Bounds from concavity in the t–J model on the two-leg ladder at n = 3/4

Spin-½ electrons move on an infinite one-dimensional lattice with sites A and B in each cell, and the operators c are projected so that no site is doubly occupied. Each cell's bonds, with the far end's cell offset in brackets, are of two types:
  α (legs): A–A(1), B–B(1), with t = 1, J = 0.5
  β (rungs): A–B, with t = 1.5, J = 1.12
Each site has three bonds.

  H = Σ_bonds [−t T_ij + J(S_i·S_j − (1/4) n_i n_j)],

with T_ij = Σ_σ (c†_iσ c_jσ + h.c.), n_i = n_i↑ + n_i↓ and S_i the spin at i. There are n = 3/4 electrons per site, or 3/2 per cell, and e is the ground-state energy per site. Let x = 1.5 be the hopping on the β bonds. What do energy bounds at other values of x prove about w = ⟨∂H/∂x⟩ per site, in any ground state at x = 1.5?

Bounds on e and w are rounded outwards (lower ones down, upper ones up). Gaps come from the printed numbers.

Here w = −0.5⟨T_ij on β bonds⟩, averaged over equivalent terms. The ground state at x = 1.5 is a trial state at any other x, so e(x) ≤ e(1.5) + (x − 1.5)w. A lower bound at a larger x therefore limits w from below, and one at a smaller x from above.

Lower bounds come from Anderson's argument. In a symmetry-averaged state equivalent terms have equal means, so one cell of H − μ Σ n_i has the same mean as any cluster operator h with the same total coefficient for each type of term. That mean is at least the lowest level of h over all particle numbers. All sites are equivalent. The coefficients are optimized on the sites A0 B0 A1 B1 A2, and then on A0 B0 A1 B1 A2 B2 A3 B3 A4 B4, there with T_ij and S_i·S_j allowed on further pairs, in 4 s a point. Sites are named by position, so B1 is site B of cell 1. Upper bounds are from matrix-product states of bond dimension up to 56. The gap between the two is given relative to the energy that the upper bound gains over uncorrelated sites, filled at random.

At x = 1.5, with sites numbered from 1 as listed, the coefficients on five sites, at μ = 1.19, round to
  h = −0.89 T_13 − 0.85 T_24 − 0.26 T_35 − 0.76 T_12 − 0.74 T_34 + 0.55 S_1·S_3 + 0.29 S_2·S_4 + 0.16 S_3·S_5 + 0.35 S_1·S_2 + 0.77 S_3·S_4 − 0.04 n_1 n_3 + 0.15 n_2 n_4 − 0.36 n_3 n_5 − 0.21 n_1 n_2 − 0.07 n_3 n_4 − 0.65 n_1 − 0.79 n_2 − 0.36 n_3 − 0.76 n_4 + 0.18 n_5.
With 0, 1, 2, … electrons the lowest levels are about 0.00, −2.28, −3.83, −3.909, −3.912, −3.912. The proved minimum gives e ≥ [−3.9120 + 1.19 × 1.5]/2 = −1.0635. A separate certificate, not shown, has less rounded coefficients, and its own minimum over all particle numbers gives −1.0630.

At x = 3, the coefficients on five sites, at μ = 2.24, round to
  h = −0.96 T_13 − T_24 − 0.04 T_35 − 1.44 T_12 − 1.56 T_34 + 0.57 S_1·S_3 + 0.46 S_2·S_4 − 0.03 S_3·S_5 + 0.46 S_1·S_2 + 0.66 S_3·S_4 − 0.2 n_1 n_3 − 0.14 n_2 n_4 + 0.09 n_3 n_5 − 0.14 n_1 n_2 − 0.14 n_3 n_4 − 1.05 n_1 − 1.15 n_2 − 1.13 n_3 − 1.07 n_4 − 0.08 n_5.
The levels are about 0.00, −3.58, −6.07, −6.126, −6.127, −6.087. The proved minimum gives e ≥ [−6.1268 + 2.24 × 1.5]/2 = −1.3834. A separate certificate with less rounded coefficients gives −1.3832.

The table's other lower bounds, including all those on 10 sites, come from separate certificates that are not shown. Unless stated otherwise, what follows uses the better lower bound in each row.
x | lower bound, 5 sites | lower bound, 10 sites | upper bound | uncorrelated sites | gap
0 | −0.8905 | −0.8447 | – | – | –
0.375 | −0.8995 | −0.8555 | – | – | –
0.75 | −0.9391 | −0.8890 | −0.8757 | −0.1491 | 1.8%
1.125 | −0.9961 | −0.9429 | – | – | –
1.5 | −1.0630 | −1.0110 | −0.9941 | −0.1491 | 2.0%
2.25 | −1.2149 | −1.1685 | – | – | –
3 | −1.3832 | −1.3393 | −1.3239 | −0.1491 | 1.3%
4.5 | −1.7385 | −1.6963 | – | – | –
6 | −2.1029 | −2.0618 | – | – | –

The chords from x = 1.5 are:
  to 0: w ≤ (−0.9941 + 0.8447)/1.5 ≤ −0.099
  to 0.375: w ≤ (−0.9941 + 0.8555)/1.125 ≤ −0.123
  to 0.75: w ≤ (−0.9941 + 0.8890)/0.75 ≤ −0.140
  to 1.125: w ≤ (−0.9941 + 0.9429)/0.375 ≤ −0.136
  to 2.25: w ≥ (−1.1685 + 0.9941)/0.75 ≥ −0.233
  to 3: w ≥ (−1.3393 + 0.9941)/1.5 ≥ −0.231
  to 4.5: w ≥ (−1.6963 + 0.9941)/3 ≥ −0.235
  to 6: w ≥ (−2.0618 + 0.9941)/4.5 ≥ −0.238
So −0.231 ≤ w ≤ −0.140, from x = 3 and 0.75. The trial state has −0.193 (uncertified). With five sites the range is −0.247 to −0.084. The short chord to 2.25 is not the best, and over so small a step the gap 0.0169 amounts to 0.023 in w.

At x = 0.75 the best chords go to 1.125 and 0.375: w ≥ (−0.9429 + 0.8757)/0.375 ≥ −0.180 and w ≤ (−0.8757 + 0.8555)/0.375 ≤ −0.053, against −0.113 in the trial state.
At x = 3 the best chords go to 6 and 1.5: w ≥ (−2.0618 + 1.3239)/3 ≥ −0.246 and w ≤ (−1.3239 + 1.0110)/1.5 ≤ −0.208, against −0.234 in the trial state.
Thus w falls by at least 0.028 from x = 0.75 to 3. Concavity also fills in the table: e(1.875) is at least the average of −1.0110 and −1.1685, so at least −1.0898, and at most −0.9941 + 0.375 × (−0.140) ≤ −1.0466.